A four-state model of the dipole moment μ_z of cyanogen chloride, bounded by hand

Cyanogen chloride, ClCN, is linear, in the order Cl–C–N along z. It has Cl–C = 1.64 Å and C–N = 1.16 Å. Take the Coulomb Hamiltonian Ĥ of 12 electrons (18 more are frozen) in 9 orbitals: 8σ² 2π⁴ 9σ² 3π⁴ of Hartree–Fock (RHF) in cc-pVDZ, and the lowest 3 of the 4 virtual combinations closest to the STO-3G space. A is the dipole moment μ_z, Σqz over all charges q, about the centre of nuclear charge (in D).

Keep only the RHF determinant Φ and the normalized parts 3π² → 4π² of ĤΦ, 3π → 4π of AΦ and 2π 3π → 4π² of ĤΦ. In that order, rounding defines a finite model. With rows separated by semicolons, the energy above Φ's, in 0.01 Eh, is
H = [0, 23, 0, 18; 23, 129, −3, −6; 0, −3, 71, 13; 18, −6, 13, 152],
and A = −2.853 + 0.1B, with
B = [0, 0, 65, 0; 0, −54, 78, 70; 65, 78, −27, 5; 0, 70, 5, −90].
Enclose ⟨B⟩ in the lowest eigenvector ψ of H, whose eigenvalue is E₀. Bounds are rounded outwards.

The bounds on s² and 2sΔ, and the second proof's energy U, are rounded up before they are used. Widths and the percentage come from the printed numbers.

Without its first row and column, H has Gershgorin discs that start at 129 − 3 − 6 = 120, 71 − 3 − 13 = 55 and 152 − 6 − 13 = 133. By interlacing, its second eigenvalue is at least β = 55. The discs of B give −202 ≤ B ≤ 121. A trial vector with mean energy U and variance σ² is within an angle of ψ whose sine s obeys s² ≤ σ²/(σ² + (β − U)²). If B has mean b and variance Δ² in it, splitting ψ along and across it gives b − 2sΔ − s²(b + 202) ≤ ⟨B⟩ ≤ b + 2sΔ + s²(121 − b).

Φ itself has U = b = 0, σ² = 23² + 18² = 853 and Δ² = 65² = 4225. So s² ≤ 853/(853 + 55²) ≈ 0.220, 2sΔ ≤ 61.0, and ⟨B⟩ lies in [−106, 88].

First-order perturbation theory gives (1, −23/129, 0/71, −18/152), and 20 times that rounds to v = (20, −4, 0, −2). Then v·v = 420, Hv = (−128, −44, −14, 80) and Bv = (0, 76, 978, −100), so U = −2544/420 ≈ −6.0571, σ² = 24916/420 − U² ≈ 22.635, b = −104/420 ≈ −0.248 and Δ² = 972260/420 − b² ≈ 2315. So s² ≤ 22.635/(22.635 + 61.057²) ≈ 0.00604, 2sΔ ≤ 7.48, and ⟨B⟩ lies in [−9, 8].

Correcting each entry but the first by its residual over H_ii − U gives (20, −4 + 68.2/135.1, 14/77.1, −2 − 67.9/158.1), and 5 times that rounds to v = (100, −17, 1, −12). Then v·v = 10434, Hv = (−607, 176, −34, 91) and Bv = (65, 156, 5087, −105), so U = −64818/10434 ≈ −6.212191, σ² = 408862/10434 − U² ≈ 0.59423, b = 10195/10434 ≈ 0.977 and Δ² = 25917155/10434 − b² ≈ 2483. So s² ≤ 0.59423/(0.59423 + 61.212²) ≈ 0.000159, 2sΔ ≤ 1.26, and ⟨B⟩ lies in [−0.4, 2.3].

A second proof needs no gap. If H + λB − L is positive, its mean in ψ gives λ⟨B⟩ ≥ L − E₀ ≥ L − U, with U = −6.2121 from the last v. Each L is just under the lowest eigenvalue of H + λB, found numerically, at the best of 12 round λ of each sign. For λ = 0.01 and L = −6.2071 that matrix is [6.2071, 23, 0.65, 18; 23, 134.6671, −2.22, −5.3; 0.65, −2.22, 76.9371, 13.05; 18, −5.3, 13.05, 157.3071]. Eliminating from the last row up, exactly but shown rounded, leaves [4.14743, 23.60646, −0.84326; 23.60646, 134.48853, −1.78032; −0.84326, −1.78032, 75.85449], then [4.13806, 23.58667; 23.58667, 134.44675], and finally 4.13806 − 23.58667²/134.44675 ≈ 0.0001. All pivots are positive, so ⟨B⟩ ≥ (−6.2071 + 6.2121)/0.01 = 0.5.

For λ = −0.01 and L = −6.2333 that matrix is [6.2333, 23, −0.65, 18; 23, 135.7733, −3.78, −6.7; −0.65, −3.78, 77.5033, 12.95; 18, −6.7, 12.95, 159.1333]. Eliminating from the last row up, exactly but shown rounded, leaves [4.19727, 23.75786, −2.11481; 23.75786, 135.49121, −3.23477; −2.11481, −3.23477, 76.44945], then [4.13877, 23.66837; 23.66837, 135.35434], and finally 4.13877 − 23.66837²/135.35434 ≈ 6×10⁻⁵. All pivots are positive, so ⟨B⟩ ≤ (−6.2333 + 6.2121)/(−0.01) = 2.12.

The second proof's interval is 1.7 times narrower than the first proof's best. Together they put ⟨B⟩ in [0.5, 2.12], and this model's ⟨A⟩ in [−2.803, −2.641] D. Diagonalization (uncertified) gives E₀ = −6.2169, a second eigenvalue of 68.9 against β = 55, and ⟨B⟩ = 1.314, of whose size the width is 123%. With all ¹A₁ states of these orbitals, ⟨A⟩ would be −2.78; the bounds cover neither the truncation nor the rounding.